Bounds on the spin states of a linear trimer of e_g ions with two electrons

The cluster has six orbitals and two electrons, with model parameters in eV:
- ions A and C: orbitals z² and x²−y² at ε = 0, with x²−y² raised by 0.5; U = 5, J = 0.8
- ion B: orbitals z² and x²−y² at ε = −2, with x²−y² raised by 0.5; U = 5, J = 0.8
Each atom has Σ εᵢnᵢ + U Σ nᵢ↑nᵢ↓, plus Kanamori's (U − 5J/2)nᵢnⱼ − 2J Sᵢ·Sⱼ + J(c†ᵢ↑c†ᵢ↓cⱼ↓cⱼ↑ + h.c.) for each pair of its orbitals. The hopping −t Σσ (c†ᵢσ cⱼσ + h.c.) has t = 0.8 for A(z²)–B(z²) and B(z²)–C(z²); t = 0.4 for A(x²−y²)–B(x²−y²) and B(x²−y²)–C(x²−y²).

E(S) is this finite model's lowest energy with total spin S, measured from −2 eV, the rounded minimum without hopping. Which spin is lowest, and how much of the Hilbert space does a proof need?

Bounds are rounded outwards (lower ones down, upper ones up, after a tiny safety margin that can shift even round values). Unless stated otherwise, differences and percentages come from the printed numbers.

Write n(s) for an atom with n electrons and spin s. The atomic multiplets used below are
- A and C: 0(0) at 0; 1(1/2) at 0 and 0.5; 2(1) at 3.1; 2(0) at 4.557 and 6.443
- B: 0(0) at 0; 1(1/2) at −2 and −1.5; 2(1) at −0.9; 2(0) at 0.557 and 2.443

Sort the states of spin S into classes by the multiplet on each atom, merging classes that differ by a symmetry of the bond pattern. If a state's parts have lengths xₖ, then ⟨H⟩ ≥ Σ fₖxₖ² − 2Σ τₖₗxₖxₗ, where fₖ is class k's atomic energy and τₖₗ, for l < k, is the norm of the hopping between two classes. So this comparison matrix's lowest eigenvalue bounds E(S) from below. H also conserves the parity of the electron count in each of {A(z²), B(z²), C(z²)} and {A(x²−y²), B(x²−y²), C(x²−y²)}, so each parity sector can have its own matrix, and E(S) is at least the least of their bounds. Numerically a lowest state lies in (even, even) for S = 0 and (odd, odd) for S = 1. There the matrix has eight classes for S = 0 and five classes for S = 1.

class | A B C | f | τ to earlier rows, S = 0 | τ to earlier rows, S = 1 | x² at the bound, S = 0 | true weight
1 | 1(1/2) 1(1/2) 0(0) | 0 | – | no such state | 0.746 | 0.765
2 | 1(1/2) 1(1/2) 0(0) | −1.5 + 2 = 0.5 | no such state | – | – | –
3 | 1(1/2) 1(1/2) 0(0) | 0.5 − 2 + 2 = 0.5 | no such state | – | – | –
4 | 1(1/2) 1(1/2) 0(0) | 1 | – | no such state | 0.017 | 0.0006
5 | 0(0) 2(1) 0(0) | 1.1 | no such state | 1.13 to 2, 0.566 to 3 | – | –
6 | 1(1/2) 0(0) 1(1/2) | 2 | 1.13 to 1 | no such state | 0.092 | 0.096
7 | 1(1/2) 0(0) 1(1/2) | 2.5 | no such state | 0.400 to 2, 0.800 to 3 | – | –
8 | 0(0) 2(0) 0(0) | 2.557 | 1.40 to 1, 0.388 to 4 | no such state | 0.111 | 0.109
9 | 1(1/2) 0(0) 1(1/2) | 3 | 0.566 to 4 | no such state | 0.0003 | 0.00001
10 | 0(0) 2(0) 0(0) | 4.443 | 0.776 to 1, 0.700 to 4 | no such state | 0.018 | 0.014
11 | 2(1) 0(0) 0(0) | 5.1 | no such state | 0.400 to 2, 0.800 to 3 | – | –
12 | 2(0) 0(0) 0(0) | 6.557 | 0.990 to 1, 0.274 to 4 | no such state | 0.013 | 0.013
13 | 2(0) 0(0) 0(0) | 8.443 | 0.548 to 1, 0.495 to 4 | no such state | 0.003 | 0.002

With their entries unrounded, the matrices' lowest eigenvalues are at least −1.225 and −0.682. Next, keep all states below a cut in f. Alone they give an upper bound. Keeping their coupling to the rest, whose own block is replaced by floors from its comparison matrix, gives a lower bound. For S = 0 the cuts keep 6, 13 and 15 of 21 states. The last row is a verified diagonalization, and the others took 0.08 s in all.

method | E(0) | E(1)
classes by charge alone | ≥ −1.236 | ≥ −1.216
classes by multiplet | ≥ −1.225 | ≥ −0.682
classes by multiplet and parity | ≥ −1.225 | ≥ −0.682
cut at 1 eV | [−1.225, 0.001] | [−0.682, 0.001]
cut at 3 eV | [−1.190, −0.991] | [−0.682, −0.613]
cut at 6 eV | [−1.190, −1.068] | [−0.682, −0.681]
all states | [−1.1900, −1.1899] | [−0.6814, −0.6813]

For S = 0 the multiplet bound in the sector shown misses the last row's upper end by 0.0351 eV, or 2.9% of |E(0)|, which measures the gain from hopping. Making the true state's couplings between classes all negative accounts for 100% of the unrounded slack; that part is interference around loops of classes. The ground state is a singlet, and the triplet is 508.5 to 508.7 meV higher. Given its upper bound, the rows down to classes by multiplet already exclude the other spin shown.

With every hopping scaled, the bound by multiplet and parity and a numerical eigenvector give these brackets.

factor | E(0) | E(1) | width/|E(0)|
0.25 | [−0.10424, −0.10372] | [−0.03924, −0.03923] | 0.50%
0.5 | [−0.3824, −0.3768] | [−0.14892, −0.14891] | 1.5%
1.5 | [−2.232, −2.153] | [−1.45126, −1.45125] | 3.7%
2 | [−3.310, −3.179] | [−2.24489, −2.24488] | 4.1%